The saturation field of a spin-(½, ½, 2, 1) Heisenberg strip with four sites, one triangle and two pendant spins per cell

Each cell n ∈ ℤ has spins aₙ, bₙ, cₙ and dₙ of lengths ½, ½, 2 and 1 (ħ = 1), and

H = H₀ − h Sᶻ_total, with H₀ = Σₙ [aₙ·bₙ + aₙ·cₙ + cₙ·aₙ₊₁ + aₙ·aₙ₊₁ + cₙ·dₙ].

Bracket h_sat, the least h at which the polarized state is a ground state.

Upper bounds are rounded up.

The polarized state has ⟨H₀⟩ = 2 × 1/4 + 2 × 1 + 2 = 4.5 per cell. A magnon (one spin lowered by a step) of momentum k costs an eigenvalue of h + T, where the Hermitian matrix T has

T_aa = −5.5 + cos k, T_bb = −0.5, T_cc = −2, T_dd = −2, T_ab = 0.5, T_ac = 1 + e^(−ik), T_ad = 0, T_bc = 0, T_bd = 0, T_cd = √2.

With u = cos k, det(h + T) = h⁴ + uh³ − 10h³ − 6.5uh² + 26.5h² + 9uh − 17h − 3u + 3. This is h(h³ − 9h² + 20h − 8) at k = 0 and (h² − 4h + 2)(h² − 7h + 3) at k = π. Over all k, the largest root in h occurs at k = π. Below it a magnon lowers the energy, so h_sat ≥ h₁ = (7 + √37)/2 ≈ 6.54138.

For each spin let ν = s − Sᶻ and β = S⁺/√(2s). Then, summing the quadratic form over sites, H = const + β†(h + T)β + V, with

V = Σₙ [ν(aₙ)ν(bₙ) + ν(aₙ)ν(cₙ) + ν(cₙ)ν(aₙ₊₁) + ν(aₙ)ν(aₙ₊₁) + ν(cₙ)ν(dₙ) + (h − 2) ν(cₙ)(ν(cₙ) − 1)/4 + (h − 2) ν(dₙ)(ν(dₙ) − 1)/2].

Every part is nonnegative at h₁, so h_sat = h₁ exactly.

For comparison, H is the sum of the translates of

K = a₁·b₁ + a₁·c₁ + c₁·a₂ + a₁·a₂ + c₁·d₁ − h[(1/2) (aᶻ₁ + aᶻ₂) + bᶻ₁ + cᶻ₁ + dᶻ₁],

whose polarized state lies below all its states with 1, 2, 3 and 4 magnons beyond h ≈ 6.764, 5.180, 4.016 and 3.271 respectively (no larger number needs more than the highest of these), so h_sat ≤ 6.764. Adding to K the best terms that cancel between translates gives 6.54139.

With coupling g on cₙ·dₙ, the cluster d₁…b₃ confirms each h₁ as h_sat to 0.00001:

g | h₁ | reached at
−1 | (7 + √37)/2 ≈ 6.5414 | k = π
0.25 | (7 + √37)/2 ≈ 6.5414 | k = π
0.5 | (7 + √37)/2 ≈ 6.5414 | k = π
1.5 | (7 + √37)/2 ≈ 6.5414 | k = π
2 | 7.1172 | k = 0
3 | 9.6750 | k = 0